Testing a 2-RDM bound against second-order perturbation theory: 6 electrons in 6 orbitals of [HOO···CH₃···H]⁻ with C 1.52 Å from O5 and 2.27 Å from H8

The reacting complex [HOO···CH₃···H]⁻, with C 1.52 Å from O5 and 2.27 Å from H8, in a straight line. Bond lengths in Å: C–H2 1.08; O5–O6 1.42. We keep 6 electrons in 6 localized RHF/6-31G* orbitals, and freeze the other 22. Filled in the mean field: 1 = σ(C–O5), 2 = σ(O5–O6), 3 = σ(C–H2). Empty: 4 = σ*(O5–O6), 5 = σ*(C–O5), 6 = σ*(C–H2).

H = Σ h_pq E_pq + ½ Σ (pq|rs)(E_pq E_rs − δ_qr E_ps), where E_pq = a_p†a_q + b_p†b_q, and a and b annihilate up and down electrons. Our bounds are for this finite model, defined by these rounded integrals, with h_pq = h_qp, (pq|rs) = (qp|rs) = (rs|pq) and all others zero. Repulsion integrals under 15 were replaced by their mean field. All energies are in millihartree.
h11 = −3267, h22 = −2896, h33 = −2413, h44 = −2193, h55 = −2072, h66 = −1501, h12 = −227, h13 = −112, h14 = −71, h15 = 187, h16 = −11, h23 = 79, h24 = −344, h25 = 39, h26 = 10, h34 = 12, h35 = −102, h36 = −219, h45 = 32, h46 = 29, h56 = −48
(11|11) = 828, (11|22) = 509, (11|33) = 375, (11|44) = 547, (11|55) = 612, (11|66) = 372, (22|22) = 756, (22|33) = 231, (22|44) = 704, (22|55) = 378, (22|66) = 234, (33|33) = 707, (33|44) = 242, (33|55) = 455, (33|66) = 644, (44|44) = 717, (44|55) = 404, (44|66) = 242, (55|55) = 599, (55|66) = 452, (66|66) = 640
(12|12) = 28, (14|14) = 32, (15|15) = 152, (24|24) = 220, (35|35) = 28, (36|36) = 157, (45|45) = 15, (56|56) = 27
(11|12) = 18, (11|13) = 18, (11|15) = −125, (11|23) = −20, (11|24) = 156, (11|35) = 36, (11|36) = 76, (11|56) = 35, (22|12) = 43, (22|14) = 35, (22|15) = −110, (22|16) = −18, (22|24) = −20, (22|26) = 20, (22|34) = −21, (22|35) = 15, (22|36) = 34, (33|15) = 79, (33|16) = 24, (33|24) = 39, (33|25) = −19, (33|26) = −15, (33|34) = 30, (44|12) = 30, (44|14) = 23, (44|15) = −134, (44|16) = −18, (44|24) = 23, (44|26) = 18, (44|34) = −22, (44|35) = 18, (44|36) = 33, (44|56) = 19, (55|24) = 97, (55|25) = −17, (55|36) = 109, (66|15) = 80, (66|16) = 21, (66|24) = 35, (66|25) = −19, (66|26) = −15, (66|34) = 27
(12|14) = 28, (12|45) = −16, (14|45) = −20, (15|16) = 16, (15|24) = −67, (15|36) = 33, (35|56) = 24

To see why a bound on the energy E of the lowest singlet is loose, we weaken the correlation. Let F = Σ ε_p n_p, where ε is the diagonal of the Fock matrix, and replace H by F + λ(H − F). Does the bound get the energy right to second order in λ, and which conditions make it do so? The variational 2-RDM (two-electron reduced density matrix) lower bound, or bootstrap, is a semidefinite program. Its unknowns are the one- and two-body moments (expectation values), and it minimizes ⟨H⟩ under conditions that the true state meets. The moments that it finds, the minimizer, need not be those of any state. They can be taken real, and averaged over spin rotations. We start with the sum rules ⟨N⟩ = 6, ⟨E_pq N⟩ = 6⟨E_pq⟩ and ⟨S²⟩ = 0, and with ⟨O†O⟩ ≥ 0 for every O that removes two electrons (the P condition), adds two (Q) or moves one (G). At each step we try further conditions, shortlist them by their results, and from that list keep the cheapest that gains at least three quarters as much as the best, as λ → 0 when we aim at weak coupling and otherwise at λ = 1.

For orbital 1, say, α1 = a1†a1, β1 = b1†b1, α1′ = 1 − α1, n1 = E11, m1 = 2 − n1, S1 is its spin, and z1, s1 and d1 project on zero, single and double occupation. A configuration lists the number of electrons in each orbital. The upper bound comes from a trial state, here the lowest singlet eigenvector, at −10523.394. Its main configurations, with their weights rounded down, are 222000 96.2%, 202200 1.8%, 220002 0.74%, 022020 0.57%, 112110 0.30%, 121011 0.07%. Numbers are computed in floating point unless they are called proved. Proved bounds are rounded outwards. Unproved energies and gains can be off by 1 in their last digit, as we round them so that they add up. Working uses the printed numbers, an expectation value given without working uses the unrounded moments, and a 0 may be a small number rounded.

The ε_p = h_pp + Σ_i [2(pp|ii) − (pi|pi)], summed over filled i, are −699, −688, −494, 541, 638 and 842. The mean-field determinant has ⟨H⟩ = −10457.
Second-order perturbation theory lowers the energy by λ² times the sum over excitations of a squared matrix element divided by the rise in F. That is 220²/2458 ≈ 19.69 for 22→44, 157²/2672 ≈ 9.22 for 33→66, 152²/2674 ≈ 8.64 for 11→55, 4·67²/2566 ≈ 7.00 for 12→45, 4·33²/2673 ≈ 1.63 for 13→56, 32²/2480 ≈ 0.41 for 11→44, 28²/2264 ≈ 0.35 for 33→55, 2·16²/2878 ≈ 0.18 for 11→56 and 0.01 for the rest, which add up to 47.13.

At λ = 1, ½ and ¼, the lowest singlet's energy less the determinant's, divided by λ², is −66.394, −54.732 and −50.585. The gaps that P, Q and G leave, divided by λ², are 3.419, 1.437 and 0.902. Their limit as λ → 0 comes from another semidefinite program, for the first- and second-order changes in the moments, and is 0.575. It isn't zero, so P, Q and G get even the second-order energy wrong.

Step 1. We aim at weak coupling, and look at λ = ¼, with the lowest eigenvector there as the trial state. We show a few of the moments, rounded, in units of 10⁻⁶. We mostly pick ones that differ a lot from the trial state's, or that a test below depends on.
moment | meaning | trial state | minimizer
d4 | σ*(O5–O6) doubly occupied | 609 | 635
m2m3 | holes in σ(O5–O6) times holes in σ(C–H2) | 1 | 599
m3n4 | holes in σ(C–H2) times electrons in σ*(O5–O6) | 1 | 649
S2·S4 | spin correlation of σ(O5–O6) and σ*(O5–O6) | −135 | −128
S4·S6 | spin correlation of σ*(O5–O6) and σ*(C–H2) | 0 | 57
E41² | a pair from σ(C–O5) to σ*(O5–O6) | −6705 | −11702
E53² | a pair from σ(C–H2) to σ*(C–O5) | −6412 | −9649
Against the trial state, the minimizer changes the terms of H that move no electrons by +0.067. Among the others, it saves most on moving a pair from σ(C–O5) to σ*(O5–O6) (−0.040), then a pair from σ(C–H2) to σ*(C–O5) (−0.023).
With K = n4 + n5 + n6 electrons excited, ⟨K(K − 1)⟩/⟨K⟩ would be 1 for double excitations alone. It is 1.00 in the trial state and 2.02 in the minimizer, whose excitations come in larger bunches.

To leading order, a double excitation's probability is the square of its amplitude, the moment that moves two electrons from given filled to given empty spin orbitals. So the sum of those squares, divided by half the number of excited electrons, should be at most 1 to that order. It is 0.999 in the trial state and 1.023 in the minimizer, which gets more amplitude than it pays for in excited electrons.

To find the numbered tests, we scan thousands of simple inequalities at the minimizer, and pick a few that it breaks, favouring short ones with a large estimated gain.

(1) W = 3 S2·S4 − S4·S6 vanishes unless σ*(O5–O6) has an unpaired electron. If only orbital 2 has one too, W ≥ −9/4, and if only 6 has, W ≥ −¼. If both have, W is ½ in the quartet and −½ ± ½√13 in the doublets. So, rounding down, W ≥ −(19/8) s4.
⟨(19/8) s4 + 3 S2·S4 − S4·S6⟩ = (19/8)(147) + 3(−128) − 57 ≈ −92, which is impossible. The trial state gives 22.9.

(2) The spin of σ(O5–O6) can couple to σ*(O5–O6) only while that holds one electron, and S2·S4 is −¾ in a singlet and ¼ in a triplet. So S2·S4 ≥ −¾ s4.
⟨¾ s4 + S2·S4⟩ = ¾(147) + (−128) = −17.75, which is impossible. The trial state gives 0.1.

Erdahl's T1 condition is ⟨O†O + OO†⟩ ≥ 0 for any sum O of products of three annihilators. The three-body terms cancel. T2 is like T1, but for products of a creator followed by two annihilators. T2′ extends T2 by letting each of its two squares add its own single annihilators, on any of the same orbitals, to O. Three sets in braces give the orbitals for each of O's three factors. Doublet or quartet limits O to that spin. We can ask that a few orbitals have a positive reduced density matrix, with only the electron numbers and spins that the other orbitals can complete. Its higher moments are new unknowns, shared with any other condition on those orbitals.
A condition's cost is its number of Lagrange multipliers: one for an equation or inequality, and r(r + 1)/2 for each spin block with r rows, which makes 2034 for P, Q and G.
Several candidates are chosen in advance, with each factor on all the filled or all the empty orbitals. They include two blocks of T2′ that we already expect, together, to get the second order right. To search for good orbitals for another condition, we estimate the gains of many choices at the λ that we look at, solve with up to three of the most promising, and list the best at that λ. Other candidates may just take the orbitals of a numbered test. In all we solve with 18 conditions, and list 13.
condition | cost | gap/λ² at 1 | at ½ | at ¼ | as λ → 0
density matrix of {2,4} | 15 | 3.419 | 1.367 | 0.793 | 0.406
(1) for every choice of orbitals | 120 | 3.417 | 1.362 | 0.804 | 0.446
quartet T1 | 210 | 2.687 | 1.133 | 0.764 | 0.566
T1 on {1,2,3}{1,2,3}{4,5,6} | 423 | 2.351 | 0.774 | 0.454 | 0.303
T2 on {1,2,3}†{4,5,6}{4,5,6} | 423 | 3.419 | 1.437 | 0.902 | 0.575
T2′ on {1,2,4}†{1,4}{1,2,4} | 510 | 3.031 | 1.094 | 0.639 | 0.396
T1 on {1,4,5}{1,2,5,6}{2,4,5,6} | 796 | 1.758 | 0.545 | 0.296 | 0.189
T2′ on {1,2,3}†{4,5,6}{4,5,6} | 825 | 2.956 | 0.932 | 0.393 | 0.037
T2′ on {4,5,6}†{1,2,3}{1,2,3} | 825 | 3.134 | 1.029 | 0.439 | 0.055
density matrix of {1,4,5,6} | 860 | 2.150 | 0.573 | 0.256 | 0.072
quartet T2 on {2,3,4,5,6}†{1,4,5,6}{2,4,5,6} | 1275 | 1.648 | 0.518 | 0.329 | 0.272
T2′ on {1,2,3}†{4,5,6}{4,5,6} plus T2′ on {4,5,6}†{1,2,3}{1,2,3} | 1650 | 2.823 | 0.874 | 0.357 | 0.000
T2 on {1,2,3}†{1,2,3}{4,5,6} | 1863 | 2.348 | 0.729 | 0.433 | 0.330
The cheapest that gets the second order right, to these digits, is T2′ on {1,2,3}†{4,5,6}{4,5,6} plus T2′ on {4,5,6}†{1,2,3}{1,2,3}. We keep T2′ on {1,2,3}†{4,5,6}{4,5,6}.

Step 2. We aim at weak coupling, and look at λ = ¼, with the lowest eigenvector there as the trial state.
moment | meaning | trial state | minimizer
m1m3 | holes in σ(C–O5) times holes in σ(C–H2) | 41 | 464
m2m3 | holes in σ(O5–O6) times holes in σ(C–H2) | 1 | 686
m3n4 | holes in σ(C–H2) times electrons in σ*(O5–O6) | 1 | 729
m3n5 | holes in σ(C–H2) times electrons in σ*(C–O5) | 82 | 478
E51² | a pair from σ(C–O5) to σ*(C–O5) | −30129 | −30611
⟨K(K − 1)⟩/⟨K⟩ is 2.02, against 1.00 in the trial state.

The ratio of squared amplitudes to excited pairs is now 0.999.

(3) An odd number of electrons in σ(C–H2), σ*(C–O5) and σ*(C–H2) leaves a net spin. With Y = m3 − n5 − n6 + 1 and T = S3 − S5 + S6, Y + 2Tz is odd, so its square is at least 1, and averaging over rotations gives 3Y² + 4T² ≥ 3.
⟨Y²⟩ = ⟨1 + 3 m3 − n5 − n6 + 2 z3 + 2 d5 + 2 d6 − 2 m3n5 − 2 m3n6 + 2 n5n6⟩ = 1000000 + 3(590) − 720 − 561 + 2(275) + 2(256) + 2(259) − 2(478) − 2(1082) + 2(244) = 999437
⟨T²⟩ = ⟨¾ s3 + ¾ s5 + ¾ s6 − 2 S3·S5 + 2 S3·S6 − 2 S5·S6⟩ = ¾(41) + ¾(208) + ¾(43) − 2(−24) + 2(−30) − 2(34) = 139
⟨3Y² + 4T² − 3⟩ = 3(999437) + 4(139) − 3000000 = −1133, which is impossible. The trial state gives 54.

(4) This tests the spins and occupations of σ(C–O5), σ(C–H2) and σ*(C–H2) with the T2 operators u = b1†a3b6 and v = b1†b3a6, writing (u,v) for ⟨u†v + vu†⟩.
(u,u) = ⟨β1′α3β6 + β1α3′β6′⟩ = ⟨½ m3 − ¼ m1m3 + ¼ m1n6 − ¼ m3n6 + ⅓ S1·S3 − ⅓ S1·S6 − ⅓ S3·S6⟩ = ½(590) − ¼(464) + ¼(235) − ¼(1082) + ⅓(25) − ⅓(−36) − ⅓(−30) ≈ −2.4, which is already impossible
(v,v) = ⟨β1′β3α6 + β1β3′α6′⟩ = ⟨½ m3 − ¼ m1m3 + ¼ m1n6 − ¼ m3n6 − ⅓ S1·S3 + ⅓ S1·S6 − ⅓ S3·S6⟩ = ½(590) − ¼(464) + ¼(235) − ¼(1082) − ⅓(25) + ⅓(−36) − ⅓(−30) ≈ −43, which is already impossible
(u,v) = ⟨−a3†b6†b3a6⟩ = ⟨⅔ S3·S6⟩ = ⅔(−30) = −20
For O = u + v, (O,O) = −2.4 + (−43) + 2(−20) ≈ −85, which is impossible. The trial state gives 25.1.

Braces limit O to some orbitals.
We solve with 14 conditions, and list 10.
condition | cost | gap/λ² at 1 | at ½ | at ¼ | as λ → 0
T2 on {1}†{3}{6} | 4 | 2.709 | 0.777 | 0.312 | 0.037
(3) for every choice of orbitals | 60 | 2.677 | 0.786 | 0.315 | 0.037
T1 on {1,2,3}{4,5,6}{4,5,6} | 423 | 2.048 | 0.535 | 0.204 | 0.036
T2′ on {4,5,6}†{1,2,3}{1,2,3} | 825 | 2.823 | 0.874 | 0.357 | 0.000
T1 on {1,2,3,4,5} | 875 | 1.440 | 0.380 | 0.145 | 0.029
density matrices of {1,2,4,5} and {2,3,4,5} | 1720 | 1.192 | 0.333 | 0.129 | 0.034
T2 on {4,5,6}†{1,2,3}{4,5,6} | 1863 | 2.267 | 0.535 | 0.199 | 0.028
T2 on {1,2,3}†{1,2,3}{4,5,6} | 1863 | 2.082 | 0.509 | 0.195 | 0.037
T2′ on {2,4,5,6}†{2,4}{1,2,4,5} | 1921 | 1.669 | 0.413 | 0.160 | 0.037
T2 on {1,2,4,5} | 2380 | 1.855 | 0.497 | 0.195 | 0.035
The cheapest that gets the second order right, to these digits, is T2′ on {4,5,6}†{1,2,3}{1,2,3}. We keep T2′ on {4,5,6}†{1,2,3}{1,2,3}.

Step 3. We aim at full strength, and look at λ = 1. The unit is now 10⁻⁴.
moment | meaning | trial state | minimizer
m1m3 | holes in σ(C–O5) times holes in σ(C–H2) | 12 | 131
m2m3 | holes in σ(O5–O6) times holes in σ(C–H2) | 8 | 233
m3n4 | holes in σ(C–H2) times electrons in σ*(O5–O6) | 8 | 246
m3n5 | holes in σ(C–H2) times electrons in σ*(C–O5) | 21 | 142
E51² | a pair from σ(C–O5) to σ*(C–O5) | −1541 | −1666
Against the trial state, the minimizer changes the terms of H that move no electrons by +4.69. Among the others, it saves most on moving a pair from σ(C–O5) to σ*(C–O5) (−1.90), then two electrons from σ(C–O5) and σ(O5–O6) to σ*(O5–O6) and σ*(C–O5) (−1.11), then a pair from σ(C–H2) to σ*(C–H2) (−0.71).
⟨K(K − 1)⟩/⟨K⟩ is 2.07, against 1.04 in the trial state.

(5) An odd number of electrons in σ(C–O5), σ(C–H2) and σ*(C–H2) leaves a net spin. With Y = m1 − m3 + n6 − 1 and T = S1 + S3 + S6, Y + 2Tz is odd, so 3Y² + 4T² ≥ 3.
⟨Y²⟩ = ⟨1 − m1 + 3 m3 − n6 + 2 z1 + 2 z3 + 2 d6 − 2 m1m3 + 2 m1n6 − 2 m3n6⟩ = 10000 − 211 + 3(187) − 175 + 2(80) + 2(89) + 2(82) − 2(131) + 2(68) − 2(340) = 9871
⟨T²⟩ = ⟨¾ s1 + ¾ s3 + ¾ s6 + 2 S1·S3 + 2 S1·S6 + 2 S3·S6⟩ = ¾(50) + ¾(10) + ¾(11) + 2(−3) + 2(−2) + 2(−5) ≈ 33
⟨3Y² + 4T² − 3⟩ = 3(9871) + 4(33) − 30000 = −255, which is impossible. The trial state gives 72.

(6) This tests the spins and occupations of σ(C–H2), σ*(C–O5) and σ*(C–H2) with the T1 operators u = a3a5b6 and v = b3a5a6.
(u,u) = ⟨α3α5β6 + α3′α5′β6′⟩ = ⟨½ m3 − ¼ m3n5 − ¼ m3n6 + ¼ n5n6 + ⅓ S3·S5 − ⅓ S3·S6 − ⅓ S5·S6⟩ = ½(187) − ¼(142) − ¼(340) + ¼(71) + ⅓(1) − ⅓(−5) − ⅓(0) = −7.25, which is already impossible
(v,v) = ⟨β3α5α6 + β3′α5′α6′⟩ = ⟨½ m3 − ¼ m3n5 − ¼ m3n6 + ¼ n5n6 − ⅓ S3·S5 − ⅓ S3·S6 + ⅓ S5·S6⟩ = ½(187) − ¼(142) − ¼(340) + ¼(71) − ⅓(1) − ⅓(−5) + ⅓(0) ≈ −7.9, which is already impossible
(u,v) = ⟨−a3†b6†b3a6⟩ = ⟨⅔ S3·S6⟩ = ⅔(−5) ≈ −3.3
For O = u + v, (O,O) = −7.25 + (−7.9) + 2(−3.3) = −21.75, which is impossible. The trial state gives 1.2.

We solve with 7 conditions, and list 6.
condition | cost | gap/λ² at 1 | at ½ | at ¼ | as λ → 0
(6) alone | 1 | 2.512 | 0.728 | 0.285 | 0.000
density matrix of {1,3,6} | 105 | 2.127 | 0.565 | 0.209 | 0.000
quartet T1 | 210 | 2.296 | 0.635 | 0.231 | 0.000
T2 on {4,5,6}†{1,2,3}{4,5,6} | 1863 | 2.204 | 0.514 | 0.185 | 0.000
all of T1 | 2695 | 0.617 | 0.143 | 0.045 | 0.000
T2′ on {1,2,4,5,6}†{1,2,4}{2,4,5} | 3705 | 1.271 | 0.293 | 0.092 | 0.000
We keep all of T1.

Step 4. We aim at full strength, and look at λ = 1.
moment | meaning | trial state | minimizer
m2m3 | holes in σ(O5–O6) times holes in σ(C–H2) | 8 | 134
m3n4 | holes in σ(C–H2) times electrons in σ*(O5–O6) | 8 | 139
n4n6 | electrons in σ*(O5–O6) times electrons in σ*(C–H2) | 7 | 131
E51E42 | electrons from σ(C–O5) to σ*(C–O5) and from σ(O5–O6) to σ*(O5–O6) | 1097 | 1138
E51E63 | electrons from σ(C–O5) to σ*(C–O5) and from σ(C–H2) to σ*(C–H2) | −541 | −580
Against the trial state, the minimizer changes the terms of H that move no electrons by +1.49. Among the others, it saves most on moving two electrons from σ(C–O5) and σ(O5–O6) to σ*(O5–O6) and σ*(C–O5) (−0.55), then two electrons from σ(C–O5) and σ(C–H2) to σ*(C–O5) and σ*(C–H2) (−0.26), then a pair from σ(C–O5) to σ*(C–O5) (−0.26).
⟨K(K − 1)⟩/⟨K⟩ is 1.44, against 1.04 in the trial state.

We solve with 10 conditions, and list 6.
condition | cost | gap/λ² at 1 | at ½ | at ¼ | as λ → 0
T1 on {1,2,3}{1,2,3}{4,5,6} | 423 | 0.617 | 0.143 | 0.045 | 0.000
T1 on {1,2,3}{4,5,6}{4,5,6} | 423 | 0.617 | 0.143 | 0.045 | 0.000
T2 on {4,5,6}†{1,2,3}{4,5,6} | 1863 | 0.617 | 0.143 | 0.045 | 0.000
T2 on {1,3,4,6} | 2380 | 0.581 | 0.137 | 0.041 | 0.000
T2 on {1,3,4,5,6}†{1,3,6}{3,4,5,6} | 6085 | 0.528 | 0.108 | 0.025 | 0.000
T2′ on {1,2,3,4,5}†{1,4,5}{2,3,4,5} | 7140 | 0.428 | 0.089 | 0.026 | 0.000
We keep T2′ on {1,2,3,4,5}†{1,4,5}{2,3,4,5}.

At λ = 1 the gap is now 0.428, and the error in the second-order energy has gone from 0.575 to 0.000. Leaving out each addition in turn would lose 0.021, 0.018, 0.747 and 0.189 at λ = 1. For comparison, P, Q and G would leave 0.693 with all of T1 at a cost of 2695, or 0.035 with all of T2′ at a cost of 30201.

For the conditions that we kept, the Lagrange multipliers write H as a constant plus terms with nonnegative expectation values (a sum-of-squares certificate, too long to print). Rounding them and the trial state, checking in exact arithmetic and rounding the result outwards proves −10523.823 ≤ E ≤ −10523.394.
Evaluating the certificate in the trial state shows where the remaining gap is, rounded so as to add up: 0.008 in P, 0.013 in Q, 0.215 in G, 0.010 in T2′ on {1,2,3}†{4,5,6}{4,5,6}, 0.003 in T2′ on {4,5,6}†{1,2,3}{1,2,3}, 0.094 in all of T1 and 0.085 in T2′ on {1,2,3,4,5}†{1,4,5}{2,3,4,5}.